The low levels of Li₂He₂H₄¹³⁺ as a piece of the square lattice

Nuclei 1–8, of charges 1, 1, 2, 3, 3, 2, 1, 1, are fixed in the xy plane at (0,1), (1,1), (2,0), (2,1), (2,2), (2,3), (3,2) and (4,2), in units of 0.5. An electron in ℝ³, at distances r₁, …, r₈ from them, has H = −½Δ − 1/r₁ − 1/r₂ − 2/r₃ − 3/r₄ − 3/r₅ − 2/r₆ − 1/r₇ − 1/r₈ in atomic units. Which levels lie below −10.125, and in what order?

Bounds are rounded outwards (lower ones down, upper ones up). Gaps come from the printed bounds.

The point group C₂h makes the sites within {1,8}, {2,7}, {3,6} and {4,5} equivalent. Its 4 symmetry sectors are named here by a function that belongs to each, about the centroid, (s) being the invariant one. The second level of (s) is called 2(s). One s orbital on each of the 8 sites spans 4×(s) and 4×(x), and the 24 p orbitals span 8×(s), 8×(x), 4×(z) and 4×(xz).

The table gives the distances Rᵢⱼ and, from their unrounded values, the potential of the other charges Zⱼ and ⟨H⟩ (rounded up) in each nucleus's own 1s orbital.
site | to 1 | to 2 | to 3 | to 4 | to 5 | to 6 | to 7 | to 8 | Σ Zⱼ/Rᵢⱼ | 1s energy
1 | 0 | 0.5 | 1.12 | 1 | 1.12 | 1.41 | 1.58 | 2.06 | 12.0 | −9.28
2 | 0.5 | 0 | 0.707 | 0.5 | 0.707 | 1.12 | 1.12 | 1.58 | 18.4 | −10.8
3 | 1.12 | 0.707 | 0 | 0.5 | 1 | 1.5 | 1.12 | 1.41 | 14.2 | −14.1
4 | 1 | 0.5 | 0.5 | 0 | 0.5 | 1 | 0.707 | 1.12 | 17.3 | −20.2

By Birman–Schwinger, the levels below −(4.5)²/2 are as many as the eigenvalues above 4.5 of Σ ZᵢPᵢₙ/n, where Zᵢ is site i's charge and Pᵢₙ projects on its shell n of Sturmians (hydrogen orbitals with exponent 4.5) in the inner product of −½Δ + 10.125. Past shell N, replacing 1/n by 0 can only lower that count, and by 1/(N+1) only raise it. The larger count is finite once 14/(N+1) < 4.5, from N = 3 on. Interval arithmetic gives these numbers of levels in each sector, and of states in all:
N | (s) | (x) | (z) | others | states | time
2 | ≥1 | ≥0 | ≥0 | ≥0 | ≥1 | 10 ms
3 | 1–4 | 2–3 | 0–1 | 0–1 | 3–9 | 30 ms
4 | 1–3 | 2–3 | 1 | 0 | 4–7 | 40 ms
6 | 3 | 2 | 1 | 0 | 6 | 0.1 s
So exactly 6 states, not counting spin, lie below −10.125.

Moving the exponent from 4.5 until a count changes encloses each level E.
level | N=4 (0.2 s) | N=6 (0.4 s) | N=10 (7.1 s) | functions | last gap/(−E)
1(s) | [−22.7, −20.7] | [−22.34, −21.97] | [−22.255, −22.182] | 880 | 0.3%
2(s) | [−13.0, −9.7] | [−12.30, −11.62] | [−12.150, −12.059] | 880 | 0.8%
3(s) | [−11.6, −8.5] | [−11.01, −10.45] | [−10.907, −10.844] | 880 | 0.6%
1(x) | [−17.7, −14.6] | [−17.18, −16.60] | [−17.061, −16.971] | 880 | 0.5%
2(x) | [−14.0, −12.3] | [−13.77, −13.54] | [−13.732, −13.712] | 880 | 0.1%
1(z) | [−12.6, −11.3] | [−12.40, −12.23] | [−12.372, −12.359] | 660 | 0.1%
Of 11 pairs of levels in different sectors, these columns order 7, 10 and 11. N = 10 proves 1(s) < 1(x) < 2(x) < 1(z) < 2(s) < 3(s).

The first excitation, to 1(x), costs between 5.12 and 5.29.

With all lengths times 2, N = 10 gives 1(s) in [−13.86, −13.63], 1(x) in [−12.23, −11.89], 2(x) in [−9.024, −8.981], 1(z) in [−8.336, −8.304], 2(s) in [−9.00, −8.81] and 3(s) in [−7.98, −7.84]. So on the way 1(z) crosses 2(s).